Delsarte–Yudin bounds for 38 quaternionic lines on ℍP² with the Riesz repulsion 1/r⁸

N = 38 lines in quaternionic 3-space act as classical particles. Unit vectors x and y have the distance r = √(1 − |⟨x,y⟩|²). The energy E sums 1/r⁸ over all 703 pairs, and E₀ is its minimum.

Bounds are rounded outwards (lower ones down, upper ones up). Gaps come from the printed bounds.

With t = |⟨x,y⟩|², a pair has f(t) = 1/(1 − t)⁴. The zonal polynomials of ℍP² are P₁ = (3t − 1)/2, P₂ = (28t² − 21t + 3)/10, P₃ = (30t³ − 36t² + 12t − 1)/5, P₄ = (99t⁴ − 165t³ + 90t² − 18t + 1)/7, … By the addition theorem, each structure factor S_k = 1 + (1/19) Σ_pairs P_k(t) is a sum of squares. For h = Σ c_k P_k,
E = 722 c₀ − 19 h(1) + Σ_pairs (f − h) + 19 Σ_(k≥1) c_k S_k,
so E₀ ≥ 722 c₀ − 19 h(1) if h ≤ f and c₁, c₂, … ≥ 0.

Where should h touch f? The uniform moments are ⟨t^j⟩ = 1/3, 1/7, 1/14, 5/126, … If S₁ to S_m vanished, a particle's 37 partners would have Σ t^j = 38⟨t^j⟩ − 1 = 35/3, 31/7, 12/7, 32/63, … up to j = m. Rule m, the Gauss or Radau quadrature for these sums, puts w partners at each root t of a polynomial. As f's derivatives are nonnegative, its Hermite interpolant there is an h ≤ f. Each has c_k ≥ 0, and proves E₀ ≥ 19 Σ w f. The last column is the rule's own 1 + Σ w P_(m+1)(t), which no real configuration can make negative. All entries are calculated from the unrounded t and w.
m | polynomial | t (w) | f(t) | lower bound | S_(m+1)
1 | 111t − 35 | 0.315 (37) | 4.550 | 3198 | −2.1
2 | t(245t − 93) | 0 (6.27), 0.380 (30.73) | 1.000, 6.750 | 4060 | −0.20
3 | 644t² − 273t + 9 | 0.036 (7.63), 0.388 (29.37) | 1.158, 7.123 | 4142.6 | 2.2
At m = 4, the rule has a root outside (0, 1). Rule 3 has S₅ = 0.61, S₆ = 0.87, S₇ = 1.1, S₈ = 1.1, S₉ = 0.95, and nothing negative up to k = 16, so by duality those degrees add nothing.

For an explicit h of degree 3, round the nodes to 0.05, 0.05, 0.4, 0.4 (doubled where h is tangent). Calculated unrounded and shown to 4 decimals, f's divided differences are
order 0: 1.2277, 1.2277, 7.716, 7.716
order 1: 5.1694, 18.538, 51.4403
order 2: 38.196, 94.0066
order 3: 159.4586
h = 1.2277 + 5.1694(t − 0.05) + 38.196(t − 0.05)² + 159.4586(t − 0.05)²(t − 0.4)
= 0.9053 + 8.1268t − 41.5333t² + 159.4586t³
= 9.0708 + 37.8041 P₁ + 53.5061 P₂ + 26.5764 P₃.
Here f − h = (t − 0.05)²(t − 0.4)² f⁽⁴⁾(ξ)/24 ≥ 0, h(1) = 126.957 and E₀ ≥ 4136.

The best of 1000 numerical descents has, numerically, 22 kinds of site, with t from 0.0002 to 0.503. Its verified energy gives 4142.6 ≤ E₀ ≤ 4241.3. Relative to the upper bound, the gap is 25% at degree 1, 4.3% at 2 and 2.3% at 3.

Of the remaining gap of 98.7, Σ (f − h) supplies 69.4% (all shares are uncertified, and from unrounded values). Here the trial's pairs are assigned to the relaxed optimum's nearest shell in t:
r | partners, relaxed | partners, trial | share of gap
0.782 | 29.4 | 29.89 | 62.1%
0.982 | 7.63 | 7.11 | 7.3%
The S_k supply 30.6%. Forbidding P_k at degree 3 adds the last column to the relative gap. A 0 means zero within the solvers' tolerance.
k | c_k | relaxed S_k | trial S_k | share of gap | loss
1 | 36.1 | 0 | 3.1×10⁻⁵ | under 0.1% | 73%
2 | 49.6 | 0 | 0.0046 | 4.4% | 22%
3 | 23.5 | 0 | 0.058 | 26.2% | 1.9%

No slack term can exceed the gap, so a ground state has every r ≥ 0.53 (by interval bounds on the last f − h; the trial's least is 0.705) and S₁ ≤ 98.7/(19c₁) ≤ 0.15.